The ground-state spin of Mn₁₄ as a tetrakis hexahedron

Sites 1, 3, 5, 8, 11, 13 are Mn³⁺ (s = 2); sites 2, 4, 6, 7, 9, 10, 12, 14 are Mn⁴⁺ (s = 3/2). H = Σ J Sᵢ·Sⱼ over 36 bonds (model values, cm⁻¹):
J = 60 on the path 1–2–…–6, the path 10–11–…–14, 1–4, 1–6, 1–7, 2–13, 3–10, 3–12, 5–9, 5–10, 6–8, 7–8, 7–13, 8–9, 8–14, 9–11, 11–14
J = 30 on 2–4, 2–7, 2–12, 4–6, 4–10, 6–7, 6–9, 7–14, 9–10, 9–14, 10–12, 12–14
Without diagonalizing, which total spin from 0 to 24 has the least energy E(S)? M is the total Sᶻ.

Bounds, including those in the coupled state's steps, are rounded outwards (lower ones down, upper ones up) unless marked “about”. Differences and the percentage come from the printed bounds.

Lieb–Mattis fails on the loop 1–2–4–1, with its 3 antiferromagnetic bonds. A best collinear state turns 2, 4, 6, 7, 9, 10, 12, 14 down and frustrates 12 bonds, for an energy −5130 + 2×810 = −3510 and |M| = 0.

S(A) sums the spins on the sites A, and a ⊗ b → c gives the sizes of two spins and of their sum. In a coupled state Sᵢ acts as gᵢS(A) (projection theorem), with g = 1 at first. Joining A to B adds the energy K times the product S(A)·S(B), where K = Σ J gᵢgⱼ over the bonds between them:
  Align S(2,4,6,7) to 6: g = 1/4, inner bonds 4×30×2.25 = 270.
  Align S(3,11,13) to 6: g = 1/3.
  Align S(9,14) to 3: g = 1/2, inner bonds 30×2.25 = 67.5.
  S(3,11,13) with S₁₂, 6 ⊗ 3/2 → 9/2: product (24.75 − 42 − 3.75)/2 = −10.5, K = 3×60×(1/3) = 60, energy −630; g scales by (42 − 10.5)/24.75 = 14/11 and −3/11.
  S(3,11,12,13) with S₅, 9/2 ⊗ 2 → 13/2: product (48.75 − 24.75 − 6)/2 = 9, K = 0, energy 0; g scales by (24.75 + 9)/48.75 = 9/13 and 4/13.
  S(3,5,11,12,13) with S₁₀, 13/2 ⊗ 3/2 → 5: product (30 − 48.75 − 3.75)/2 = −11.25, K = 2×60×(42/143) + 60×(4/13) + 30×(−27/143) = 6870/143, energy < −540.47; g scales by (48.75 − 11.25)/30 = 5/4 and −1/4.
  S₁ with S(2,4,6,7), 2 ⊗ 6 → 4: product (20 − 6 − 42)/2 = −14, K = 4×60×(1/4) = 60, energy −840; g scales by (6 − 14)/20 = −2/5 and 7/5.
  S(3,5,10,11,12,13) with S₈, 5 ⊗ 2 → 7: product (56 − 30 − 6)/2 = 10, K = 0, energy 0; g scales by (30 + 10)/56 = 5/7 and 2/7.
  S(1,2,4,6,7) with S(9,14), 4 ⊗ 3 → 7: product (56 − 20 − 12)/2 = 12, K = 2×30×(7/20)×(1/2) = 10.5, energy 126; g scales by (20 + 12)/56 = 4/7 and 3/7.
  S(1,2,4,6,7,9,14) with S(3,5,8,10,11,12,13), 7 ⊗ 7 → 0: product (0 − 56 − 56)/2 = −56, K > 42.7173, energy < −2392.16.
So min E ≤ 270 + 67.5 − 630 − 540.47 − 840 + 126 − 2392.16 < −3939.1, with S = 0. A matrix-product state certifies E(0) ≤ −4113.6. Any sector with a lower bound above that is out.

Split H − (9180/29)M into solvable pieces and their symmetry images, whose minima add up to a lower bound. M′ is a piece's own M:
  (30/29) S₂·S(1,3) − (105/29)M′ is least at 3/2 ⊗ 4 → 5/2: (30/29)×(−15/2) − (105/29)×(5/2) = −975/58 [24 images]
  (15/2) S(1,2,4)² − 30M′ is least at spin 1: (15/2)×2 − 30×1 = −15 [24 images]
  (405/29) S(1,3)·S(2,4) − (1215/29)M′ is least at 4 ⊗ 3 → 2: (405/29)×(−13) − (1215/29)×2 = −7695/29 [12 images]
Bonds in several pieces get their full J: 2×15 + 2×405/29 + 2×30/29 = 60 on 1–2; 2×15 = 30 on 2–4 (and bonds equivalent by symmetry). The pieces' fields total 4×1215/29 + 4×30 + 8×105/29 = 9180/29 on 1, 3, 5, 8, 11, 13; 3×1215/29 + 6×30 + 3×105/29 = 9180/29 on 2, 4, 6, 7, 9, 10, 12, 14. Subtract the squares' s(s+1) terms, 2430. The sum is −24×975/58 − 24×15 − 12×7695/29 − 2430 = −184950/29, so at M = S, E(S) ≥ −184950/29 + (9180/29)S. That reaches −4113.6 at S ≈ 7.15, and excludes S ≥ 8.

A moment bound minimizes ⟨H⟩ requiring only ⟨O†O⟩ ≥ 0 for spin polynomials O of a given degree (at degree 3, scalars and vectors on connected sites), and that S² acts as S(S+1) in the moments used. Optimality adds two facts about a sector's lowest state: ⟨[H, Sᵢ·Sⱼ×Sₖ]⟩ = 0, and ⟨[O, [H, O]]⟩ ≥ 0 for O = Σ c Sᵢ·Sⱼ. Certified bounds on E(S) (costs are for S = 0), with a dash where one wasn't run:
S | multiplets | degree 1 (7 moments, <0.1 s) ≥ | degree 2 (145, 0.2 s) ≥ | + optimality (145, 0.3 s) ≥ | + degree 3 (1409, 5 s) ≥ | trial ≤
0 | 1,839,486 | −5400.1 | −4128.0 | −4124.7 | −4114.6 | −4113.6
1 | 5,293,003 | −5460.1 | −4097.2 | −4093.7 | −4083.5 | −4081.5
2 | 8,114,211 | −5400.1 | −4035.4 | – | – | –
3 | 1.0×10⁷ | −5310.1 | −3942.9 | – | – | –
4 | 1.1×10⁷ | −5190.1 | −3819.4 | – | – | –
5 | 1.1×10⁷ | −5040.1 | −3664.8 | – | – | –
6 | 9,838,593 | −4860.1 | −3479.1 | – | – | –
7 | 8,393,557 | −4650.1 | −3262.3 | – | – | –
The spins not listed are already excluded.

Degree 1 removes none; degree 2 removes S = 1 to 7. E(0) is enclosed to 1 cm⁻¹ (0.024% of 4113.6). So the ground state has S = 0, as the collinear state suggests. The lowest level of another spin lies between −4083.5 + 4113.6 = 30.1 and −4081.5 + 4114.6 = 33.1 cm⁻¹ higher. In H − hM, no higher spin crosses before h = 30.1 cm⁻¹, about 32 T at g = 2 (0.9337 cm⁻¹ per tesla).

Uncertified, symmetrized ⟨Sᵢ·Sⱼ⟩ at S = 0 in the last relaxation (trial state in brackets), for one bond of each symmetry class: −3.39 (−3.39) on 1–2, 2.13 (2.13) on 2–4.